Conserved strings in a cluster–Ising model on a triangle with a tail

Each site has a spin ½ with Pauli matrices X, Y, Z, and a string is a product of these. Find the lowest eigenvalue E₀, and the next, of
  (a) H = −3X₁Z₂Z₃ − 3Z₁X₂Z₃ − 2Z₁Z₂X₃Z₄ − 4Z₃X₄ + Y₁Y₂ + Y₁Y₃ + Y₂Y₃ + Y₃Y₄
  (b) H = −3X₁Z₂Z₃ − 3Z₁X₂Z₃ − 2Z₁Z₂X₃Z₄ − 3Z₃X₄ + 2Y₁Y₂ + 2Y₁Y₃ + 2Y₂Y₃ + 4Y₃Y₄
  (c) H = −X₁Z₂Z₃ − Z₁X₂Z₃ − Z₁Z₂X₃Z₄ − Z₃X₄ + 3Y₁Y₂ + 3Y₁Y₃ + 3Y₂Y₃ + 3Y₃Y₄

Lower bounds are rounded down. Percentages come from the rounded numbers as printed.

(a) A sum Σ aP of mutually anticommuting strings squares to Σ a², so it is at least −√(Σ a²). Splitting the terms into such groups,
  −3X₁Z₂Z₃ + Y₃Y₄ ≥ −√(9 + 1) = −√10
  Y₂Y₃ − 4Z₃X₄ ≥ −√(1 + 16) = −√17
  Y₁Y₂ − 3Z₁X₂Z₃ + Y₁Y₃ − 2Z₁Z₂X₃Z₄ ≥ −7 (term by term)
and E₀ ≥ −7 − √10 − √17 ≥ −14.2854.

The independent strings q₁ = Y₁Y₂ and q₂ = Z₁Z₂X₃Z₄ commute with each other and with every term, so each can be set to ±1. Since Z₁X₂Z₃ = q₁·X₁Z₂Z₃, Y₂Y₃ = q₁·Y₁Y₃, Z₁Z₂X₃Z₄ = q₂, Y₁Y₂ = q₁,
  H = −2q₂ + q₁ + (−3 − 3q₁)X₁Z₂Z₃ + Y₃Y₄ − 4Z₃X₄ + (1 + q₁)Y₁Y₃.
Here X₁Z₂Z₃ and Y₃Y₄ anticommute, and Z₃X₄ and Y₁Y₃ anticommute, while the two groups commute. In a sector both groups and their product are traceless, so each gives a square root with either sign.

Each row is a sector. Its lowest level is the constant, if any, minus the length of each vector of coefficients.
q₁ q₂ | constant | coefficients of X₁Z₂Z₃, Y₃Y₄ | coefficients of Z₃X₄, Y₁Y₃ | lowest level
+ + | −1 | (−6, 1) | (−4, 2) | −1 − 2√5 − √37 ≈ −11.555
+ − | 3 | (−6, 1) | (−4, 2) | 3 − 2√5 − √37 ≈ −7.555
− + | −3 | (0, 1) | (−4, 0) | −8
− − | 1 | (0, 1) | (−4, 0) | −4

Each choice of the q's and of the roots' signs holds one state. So E₀ = −1 − 2√5 − √37 ≈ −11.5549, with one state. The next level is −8, and the gap is −7 + 2√5 + √37 ≈ 3.5549. The first bound was 24% too low.

(b) Grouping the terms,
  −3X₁Z₂Z₃ + 4Y₃Y₄ ≥ −√(9 + 16) = −5
  2Y₂Y₃ − 3Z₃X₄ ≥ −√(4 + 9) = −√13
  2Y₁Y₂ − 3Z₁X₂Z₃ + 2Y₁Y₃ − 2Z₁Z₂X₃Z₄ ≥ −9 (term by term)
and E₀ ≥ −14 − √13 ≥ −17.6056.

As before,
  H = −2q₂ + 2q₁ + (−3 − 3q₁)X₁Z₂Z₃ + 4Y₃Y₄ − 3Z₃X₄ + (2 + 2q₁)Y₁Y₃.

q₁ q₂ | constant | coefficients of X₁Z₂Z₃, Y₃Y₄ | coefficients of Z₃X₄, Y₁Y₃ | lowest level
+ + | 0 | (−6, 4) | (−3, 4) | −5 − 2√13 ≈ −12.211
+ − | 4 | (−6, 4) | (−3, 4) | −1 − 2√13 ≈ −8.211
− + | −4 | (0, 4) | (−3, 0) | −11
− − | 0 | (0, 4) | (−3, 0) | −7

Each choice of the q's and of the roots' signs holds one state. So E₀ = −5 − 2√13 ≈ −12.2111, with one state. The next level is −11, and the gap is −6 + 2√13 ≈ 1.2111. The first bound was 44% too low.

(c) Grouping the terms,
  −X₁Z₂Z₃ + 3Y₃Y₄ ≥ −√(1 + 9) = −√10
  3Y₂Y₃ − Z₃X₄ ≥ −√(9 + 1) = −√10
  3Y₁Y₂ − Z₁X₂Z₃ + 3Y₁Y₃ − Z₁Z₂X₃Z₄ ≥ −8 (term by term)
and E₀ ≥ −8 − 2√10 ≥ −14.3246.

As before,
  H = −q₂ + 3q₁ + (−1 − q₁)X₁Z₂Z₃ + 3Y₃Y₄ − Z₃X₄ + (3 + 3q₁)Y₁Y₃.

q₁ q₂ | constant | coefficients of X₁Z₂Z₃, Y₃Y₄ | coefficients of Z₃X₄, Y₁Y₃ | lowest level
+ + | 2 | (−2, 3) | (−1, 6) | 2 − √13 − √37 ≈ −7.688
+ − | 4 | (−2, 3) | (−1, 6) | 4 − √13 − √37 ≈ −5.688
− + | −4 | (0, 3) | (−1, 0) | −8
− − | −2 | (0, 3) | (−1, 0) | −6

Each choice of the q's and of the roots' signs holds one state. So E₀ = −8, with one state. The next level is 2 − √13 − √37, and the gap is 10 − √13 − √37 ≈ 0.3117. The first bound was 79% too low.